Quantum Max Cut on a 4-regular graph with 14 vertices and 28 edges

On 14 qubits, hᵢⱼ = (1 − SWAPᵢⱼ)/2 projects on a singlet. Bound the top eigenvalue λ of Σ hᵢⱼ over the 28 edges 1–2, 1–6, 1–13, 1–14, 2–3, 2–7, 2–8, 3–4, 3–5, 3–9, 4–5, 4–7, 4–10, 5–6, 5–11, 6–7, 6–12, 7–8, 8–9, 8–13, 9–10, 9–14, 10–11, 10–12, 11–12, 11–14, 12–13, 13–14.

Bounds are rounded outwards (lower ones down, upper ones up). Percentages come from the printed bounds, and the share of λ that the matching achieves is rounded down.

Any state's score bounds λ from below. A maximum cut, {1,3,5,7,8,10,12,14} | {2,4,6,9,11,13}, misses 1–14, 3–5, 7–8, 10–12, and scores 24/2 as a product state. Singlets on the matching 1–2, 3–9, 4–10, 5–11, 6–12, 7–8, 13–14 leave 1/4 on the other edges, and score 7 + 21/4 = 12.25.

From above, a star of d edges has Σh ≤ (d+1)/2, so the positive parts of 2⟨h⟩ − 1 form a fractional matching. Its dual, yᵢ + yⱼ ≥ 1 with y = 1/2 on every vertex, gives λ ≤ (28 + 7)/2 = 17.5.

Squares of Hermitian operators are nonnegative, and expand by h² = h and {hᵢⱼ, hᵢₖ} = (hᵢⱼ + hᵢₖ − hⱼₖ)/2. Images are under the 8 symmetries generated by (1 3)(4 13)(5 14)(6 9)(7 8)(10 12) and (1 7 5 12)(2 4 11 13)(3 10 14 8).
  (6 − 3(h₁,₂ + h₁,₁₄) − 2(h₁,₆ + h₁,₁₃))² = 36 − 16.5(h₁,₂ + h₁,₁₄) − 12(h₁,₆ + h₁,₁₃) − 3(h₂,₆ + h₂,₁₃ + h₆,₁₄ + h₁₃,₁₄) − 4.5h₂,₁₄ − 2h₆,₁₃, weight 5, 8 images
  (6 − 3(h₁,₂ + h₂,₃) − 2(h₂,₇ + h₂,₈))² = 36 − 16.5(h₁,₂ + h₂,₃) − 12(h₂,₇ + h₂,₈) − 4.5h₁,₃ − 3(h₁,₇ + h₁,₈ + h₃,₇ + h₃,₈) − 2h₇,₈, weight 9, 4 images
  (5 − 2(h₁,₆ + h₅,₆ + h₆,₇ + h₆,₁₂))² = 25 − 10(h₁,₆ + h₅,₆ + h₆,₇ + h₆,₁₂) − 2(h₁,₅ + h₁,₇ + h₁,₁₂ + h₅,₇ + h₅,₁₂ + h₇,₁₂), weight 17, 2 images
  (3 − 2(h₁,₁₃ + h₁,₁₄ + h₁₃,₁₄))² = 9 − 6(h₁,₁₃ + h₁,₁₄ + h₁₃,₁₄), weight 8, 4 images
The weighted sum is ≥ 0, with constant 8×5×36 + 4×9×36 + 2×17×25 + 4×8×9 = 3874. Dropping non-edges, each coefficient of −h should reach 231:
  8 edges like 1–2: 5×16.5 + 9×16.5 = 231
  8 edges like 1–6: 5×12 + 17×10 = 230, short by 1 each
  8 edges like 1–13: 5×12 + 5×3 + 9×12 + 8×6 = 231
  1–14, 3–5, 7–8, 10–12: 2×5×16.5 + 9×2 + 8×6 = 231
Since h ≤ 1, λ ≤ (3874 + 8)/231 < 16.8052.

Diagonalization certifies 14.8107 ≤ λ ≤ 14.8108. Measured from the lower end, the stars are 18% off and these squares 13%. At level k of a hierarchy, a semidefinite program finds the best sum of squares of degree-k polynomials in Paulis or swaps:
  Pauli level 1 (16 moments): λ ≤ 22.0001, 49% off
  swap level 1 (427 moments, 0.2 s): λ ≤ 15.4999, 4.7% off
  Pauli level 2 (427 moments, 0.6 s): λ ≤ 15.1580, 2.3% off

Uncertified ⟨h⟩ at swap level 1 (in brackets, the top eigenstate), for one edge of each symmetry class: 0.64 (0.62) on 1–2, 0.58 (0.61) on 1–6, 0.47 (0.58) on 1–13, 0.49 (0.09) on 1–14.

Total spin 7 scores 0. For each lower total spin S, the top eigenvalue, and its bound from swap level 1 with ⟨hS²⟩ = S(S+1)⟨h⟩ imposed:
  S = 6, irrep [13,1], dimension 14 − 1 = 13: 3.5; bound 3.705
  S = 5, irrep [12,2], dimension 91 − 14 = 77: 6.753; bound 7.176
  S = 4, irrep [11,3], dimension 364 − 91 = 273: 9.559; bound 10.090
  S = 3, irrep [10,4], dimension 1001 − 364 = 637: 11.884; bound 12.338
  S = 2, irrep [9,5], dimension 2002 − 1001 = 1001: 13.604; bound 14.016
  S = 1, irrep [8,6], dimension 3003 − 2002 = 1001: 14.811; bound 15.111
  S = 0, irrep [7,7], dimension 3432 − 3003 = 429: 14.574; bound 15.490
Only S = 0 and 1 have bounds reaching λ.

By the printed squares alone, the matching achieves 12.25/16.8052 ≥ 72.8% of λ.